A waveguide of width 3 with one bulge

x | 0 | 2 | 5 | 11 | 14 | 16
ceiling | 3 | 5 | 6 | 6 | 4 | 3
floor | 0 | 0 | 0 | 0 | 0 | 0

Two hard walls run straight between these heights, and level beyond them. Bound the eigenvalues λₙ of −∇² below the continuum.

Bounds are rounded outwards (lower ones down, upper ones up), and all levels with the potential V are rounded down. Gaps and percentages come from the printed numbers.

The continuum's edge is π²/9 = 1.096623. A cross-section of width w costs at least V = π²/w², so the lowest level of −f″ + Vf is a lower bound. Trial states f(x) times the local transverse ground state instead see W = V + (π²(a² + ab + b²)/3 + (a − b)²/4)/w², where a and b are the floor's and ceiling's slopes. So every level of −f″ + Wf is an upper bound (Born–Huang).

x | w | a, b | Ww²
0 to 2 | 3 to 5 | 0, 1 | 4π²/3 + 1/4 = 13.41
2 to 5 | 5 to 6 | 0, 1/3 | 28π²/27 + 1/36 = 10.26
5 to 11 | 6 | 0, 0 | π² = 9.870
11 to 14 | 6 to 4 | 0, −2/3 | 31π²/27 + 1/9 = 11.44
14 to 16 | 4 to 3 | 0, −1/2 | 13π²/12 + 1/16 = 10.75

At the energy edge − κ², the solution that decays on the left starts with f′/f = κ. By Sturm, a level lies lower exactly if f has a node or ends with f′/f < −κ. In unit steps, integrate with each step's least V at κ = 0.88, and with its largest W at κ = 0.86. The integration carries unrounded values.

to x | w there | least V | f′/f | largest W | f′/f
1 | 4 | 0.617 | 0.637 | 1.490 | 1.038
2 | 5 | 0.395 | 0.436 | 0.838 | 0.766
3 | 16/3 | 0.347 | 0.322 | 0.411 | 0.467
4 | 17/3 | 0.307 | 0.232 | 0.361 | 0.321
5 | 6 | 0.274 | 0.148 | 0.320 | 0.214
6 | 6 | 0.274 | 0.086 | 0.274 | 0.105
7 | 6 | 0.274 | 0.034 | 0.274 | 0.018
8 | 6 | 0.274 | −0.014 | 0.274 | −0.066
9 | 6 | 0.274 | −0.064 | 0.274 | −0.162
10 | 6 | 0.274 | −0.120 | 0.274 | −0.297
11 | 6 | 0.274 | −0.193 | 0.274 | −0.550
12 | 16/3 | 0.274 | −0.301 | 0.402 | −1.103
13 | 14/3 | 0.347 | −0.393 | 0.525 | node
14 | 4 | 0.453 | −0.430 | 0.715 | –
15 | 7/2 | 0.617 | −0.265 | 0.878 | –
16 | 3 | 0.806 | 0.199 | 1.195 | –

The first ends above −0.88 with no node, so no level is below 0.3222. The second has a node, so λ₁ ≤ 0.3571. These and finer steps give these levels, where with V only the first is a bound:

step | levels with V | with W
1 | 0.3237, 0.4600, 0.6523, 0.8697, 1.0753 | 0.3484, 0.5432, 0.7977, 1.0516
1/4 | 0.3293, 0.4782, 0.6826, 0.9078, 1.095977 | 0.3416, 0.5199, 0.7553, 0.9976
1/32 | 0.3311, 0.4841, 0.6924, 0.9201 | 0.3398, 0.5138, 0.7442, 0.9830

Cutting off a lead 1.5 widths down with a Robin wall of coefficient κ leaves a tail that costs at least its threshold minus κ². So λₙ is at least the smaller of that and the cut region's n-th level, which finite elements bound by Lehmann–Goerisch. The same functions, with tails that decay at the rate κ, give upper bounds. Binding is the edge minus the upper bound.

n | κ | lower | upper | binding/edge | gap/binding
1 | 0.8708 | 0.338163 | 0.338164 | 69.2% | 0.00013%
2 | 0.7669 | 0.508240 | 0.508241 | 53.7% | 0.00017%
3 | 0.6057 | 0.729609 | 0.729611 | 33.5% | 0.00054%
4 | 0.3803 | 0.951929 | 0.951931 | 13.2% | 0.0014%

Neumann cuts at x = 0 and 16 leave level 5 at or above 1.127, so exactly four levels lie below the edge. Of the binding energies of the first four, in steps of 1/32, V gives 101%, 104%, 110% and 122%, and W gives 100%, 99%, 96% and 79%.